Closed-walk bounds for the Γ-matrix Kitaev model on a modulated diamond lattice, K = (3, 2, 1)

Spins 3/2, each with five anticommuting Hermitian matrices Γ that square to 1, sit on an infinite diamond lattice with a periodic pattern of couplings. Its 3D cell has eight sites (A1 to A4, B, C, D1, D2), and B(0,0,−1) is B shifted by (0,0,−1) cells. Each cell's 16 bonds form three symmetry classes:
class 1, K₁ = 3: A1–B(0,0,−1), A2–B, A3–B, A4–B (making four-arm stars)
class 2, K₂ = 2: A1–C(−1,0,−1), A2–C(−1,−1,0), A3–C(0,−1,0), A4–C (making four-arm stars)
class 3, K₃ = 1: A1–D1, A1–D2, A2–D1, A2–D2(−1,0,0), A3–D1(1,0,1), A3–D2(0,−1,1), A4–D1(0,1,0), A4–D2 (making sheets)
A site uses a different Γ for each of its bonds in H = Σ K ΓᵢΓⱼ. Bound the ground-state energy per site, e, without assuming a flux sector.

Bounds are rounded outwards (lower ones down, upper ones up), and any percentage after “over” down. Gaps come from the printed bounds.

Kitaev's mapping turns H into free Majorana fermions with conserved bond signs uᵢⱼ = −uⱼᵢ = ±1. For the best signs, e = −⟨|ε|⟩/2, averaged over the eigenvalues ε of Mᵢⱼ = iKuᵢⱼ. Row sums show |ε| ≤ 12. The moments μₙ = ⟨εⁿ⟩ count closed walks, and odd loops cancel against their reverses. Let w₁, w₂, w₃ be the mean product of iu around these loops, from −1 (π flux) to 1:
w₁: A2–B–A3–C(0,−1,0)–A4(0,−1,0)–D1, eight hexagons a cell
w₂: A1–D1–A2–B–A4–D2, four hexagons a cell
w₃: A1–D1–A4(0,−1,0)–C(0,−1,0)–A2(1,0,0)–D2, four hexagons a cell
With ΣK² = 15 at A1, 36 at B, 16 at C and 4 at D1,
  μ₂ = 15
  μ₄ = 522
  μ₆ = 21510 + 432w₁ + 54w₂ + 24w₃
  μ₈ = 934650 + 42048w₁ + 4824w₂ + 1824w₃ + 6728v
where −1 ≤ v ≤ 1 averages the 24 further loops a cell that 8 steps can trace.

Cauchy–Schwarz gives e ≥ −√μ₂/2 ≥ −1.9365. An even polynomial that touches t = |ε| from above at 2 and 13/2 uses more:
  230516 + 76605t² − 1688t⁴ + 16t⁶ − 255476t = (t − 2)²(2t − 13)²(341 + 68t + 4t²) ≥ 0.
Averaging gives 255476⟨|ε|⟩ ≤ 842615 + 6912w₁ + 864w₂ + 384w₃, which is at most 850775, at w₁ = 1, w₂ = 1 and w₃ = 1. So e ≥ −850775/510952 > −1.6651.

For a trial sector, take u = 1 along each bond as listed, but −1 on A1–B(0,0,−1), A3–C(0,−1,0), A2–D1 and A4–D2, repeated in every cell. Then w₁ = 1, w₂ = 1 and w₃ = 1, and this sector has μ₄ = 522 and μ₆ = 22020. Hölder's inequality gives e ≤ −√(μ₂³/μ₄)/2 ≤ −1.2713, and polynomials under |ε| of degree 8, 12 and 32 give −1.4557, −1.5160 and −1.5867. An uncertified band sum is −1.5970.

Any even polynomial above |ε| on [0, 12] bounds e from below once every loop is given its worst flux. A linear program picks one of each degree, and Sturm's theorem checks it. The last two columns describe the uncertified optimum, and like the gap they use the loop relations.
degree | loop types | e ≥ | with loop relations | relative gap to −1.5867 | touches at t | w₁, w₂, w₃
2 | 0 | −1.9365 | −1.9365 | 22% | 3.9 | –
4 | 0 | −1.8557 | −1.8557 | 17% | 3.6, 12.0 | –
6 | 3 | −1.6641 | −1.6641 | 4.9% | 2.1, 6.6 | 1, 1, 1
8 | 10 | −1.6594 | −1.6568 | 4.4% | 2.1, 6.5, 12.0 | 1, 1, 1
10 | 36 | −1.6380 | −1.6288 | 2.7% | 1.7, 5.0, 7.0 | 1, 1, 1
12 | 158 | −1.6368 | −1.6258 | 2.5% | 1.7, 4.8, 6.9, 12.0 | 1, 1, 1
The 3796 loop relations at degree 12 are among the linear inequalities that follow when two loops' signs fix that of a third.

The best lower bound is the table's entry for degree 12 with loop relations, from a separate polynomial that isn't printed. So −1.6258 ≤ e ≤ −1.5867. At degree 12 with the loop relations, w₁ ≤ −0.75 would force e ≥ −1.5863, so over 12% of those hexagons have zero flux. The 0.0391 between the bounds is too wide for this energy argument to fix the sign of w₁, w₂ or w₃.